Moment hierarchy for the transverse-field Ising ferromagnet on the J₁–J₂ triangular lattice, J = (−1, −0.5), h = 5

Spins 1/2 with Pauli matrices X, Y, Z sit on the infinite J₁–J₂ triangular lattice. Its 2D cell has one site (A), and A(1,0) is A shifted by (1,0) cells. Each cell's six bonds form two symmetry classes:
class 1, J₁ = −1: A–A(1,0), A–A(0,1), A–A(1,−1) (first neighbours, making a connected net)
class 2, J₂ = −0.5: A–A(1,1), A–A(2,−1), A–A(1,−2) (second neighbours, making separate nets)
H = Σ J ZᵢZⱼ − h Σ Xᵢ counts each bond once, with h = 5. Bound the ground-state energy per site, e.

Bounds and proved ranges are rounded outwards (lower ends down, upper ends up). Gaps and percentages come from the printed numbers.

Let z₁, z₂ be the means of ⟨ZZ⟩ over each class and x that of ⟨X⟩ over the sites. Then e = −3z₁ − 1.5 z₂ − 5x. A site's X term anticommutes with its half of its bonds, of norm 4.5. Their squares add, so e ≥ −√(5² + 4.5²) ≥ −6.7269.

Any state bounds e from above. These repeat a unit along the given cell vectors, perhaps with commuting or disjoint gates on top, so that interval arithmetic can evaluate them on the infinite lattice.
optimized unit | repeated by | e ≤
one unentangled spin | (1,0) (0,1) | −5.8888
one spin with 6 commuting gates exp(−iθSᶻSᶻ), one a bond, in local axes | (1,0) (0,1) | −5.9009
one 16-site cluster | (3,2) (2,−4) | −5.8969
one 16-site cluster joined by three 4-site gates | (3,2) (2,−4) | −5.8995

The matrix ⟨P†Q⟩ over any list of operators is positive semidefinite in every state. A ground state averaged over symmetries keeps its energy, so entries can be equated under translations and 12 point operations, and many vanish or coincide by spin symmetries and time reversal. Optimizing over the remaining entries, or moments, is a semidefinite program, whose dual certificate is verified in interval arithmetic. The list is centred on A, with 1 included, and reach is the sum of an operator's sites' distances from the centre, in bonds. For example, with A, A(1,0), A(1,1), A(−1,0) as sites 0 to 3, the matrix's real part includes
P \ Q | Z₀ | Z₁ | Z₂ | Z₃ | iY₀
Z₀ | 1 | z₁ | z₂ | z₁ | x
Z₁ | z₁ | 1 | z₁ | ⟨Z₁Z₃⟩ | 0
Z₂ | z₂ | z₁ | 1 | ⟨Z₂Z₃⟩ | 0
Z₃ | z₁ | ⟨Z₁Z₃⟩ | ⟨Z₂Z₃⟩ | 1 | 0
iY₀ | x | 0 | 0 | 0 | 1

rung | operators added (how many) | moments | e ≥ | relative gap to −5.9009 | uncertified z₁, z₂, x | seconds
1 | X, Y, Z to reach 1 (39); H's own bond strings to reach 1 (12) | 30 | −6.0033 | 1.7% | 0.67, 0.66, 0.60 | <0.1
2 | X, Y, Z to reach 2 (129); H's own bond strings to reach 2 (42) | 132 | −5.9534 | 0.89% | 0.68, 0.67, 0.58 | 0.2
3 | other Pauli strings on bonds to reach 2 (336) | 900 | −5.9129 | 0.20% | 0.68, 0.67, 0.57 | 3
4 | X, Y, Z to reach 4 (471); H's own bond strings to reach 4 (192) | 2007 | −5.9086 | 0.13% | 0.68, 0.67, 0.57 | 27

Starting from rung 3's −5.9129, each group of operators is either dropped or extended by one shell, and the extensions' gains were used to choose rung 4:
operators | e ≥ if dropped | next reach (how many) | moments | e ≥ if extended
X, Y, Z | −5.9278 | 3 (273) | 1181 | −5.9099
H's own bond strings | −5.9132 | 3 (114) | 1121 | −5.9126
other Pauli strings on bonds | −5.9534 | not run | – | –
Dropping other Pauli strings on bonds costs most, 0.0405 or 338% of that rung's gap. Of the extensions that were run, that of X, Y, Z gains most, 0.003 or 25% of that rung's gap.

Rung 4 raises the −6.7269 found by hand to −5.9086, with a separate certificate that isn't printed. So −5.9086 ≤ e ≤ −5.9009, which is 0.0121 to 0.0198 below the unentangled state's −5.8888. Quantum Monte Carlo on 900 sites at temperature 1/10 gives an uncertified −5.9004 ± 0.0019, which is 0.0005 above the upper bound, but within its error of it. Minimizing and maximizing a mean under rung 3 and e ≤ −5.9009 bounds it too.
symmetry-averaged mean | rung 4, uncertified | best trial state | proved range
z₁ | 0.680 | 0.684 | 0.614 to 0.734
z₂ | 0.675 | 0.680 | 0.607 to 0.732
x | 0.571 | 0.566 | 0.520 to 0.629
ZZ on A–A(2,0) (2 steps) | 0.672 | not run | 0.601 to 0.730
ZZ on A–A(2,1) (2 steps) | 0.670 | not run | 0.600 to 0.729
ZZ on A–A(3,1) (3 steps) | 0.668 | not run | 0.599 to 0.730
ZZ on A–A(4,0) (3 steps) | 0.667 | not run | not run
ZZ on A–A(5,0) (4 steps) | 0.667 | not run | not run

At other values of h, rung 3 and a state with commuting gates, its repeating unit and angles chosen afresh for each row, give these bounds, beside the rung's uncertified means:
h | e ≥ | e ≤ | relative gap | z₁ | z₂ | x | ZZ on A–A(2,0)
2 | −4.7229 | −4.7225 | 0.0085% | 0.95 | 0.95 | 0.22 | 0.95
3 | −5.0031 | −5.0014 | 0.034% | 0.89 | 0.89 | 0.34 | 0.89
4 | −5.3988 | −5.3936 | 0.096% | 0.80 | 0.79 | 0.45 | 0.79
6 | −6.5495 | −6.5263 | 0.36% | 0.53 | 0.52 | 0.70 | 0.51
7 | −7.3119 | −7.2747 | 0.51% | 0.35 | 0.33 | 0.83 | 0.31
9 | −9.1511 | −9.1343 | 0.18% | 0.11 | 0.07 | 0.97 | 0.05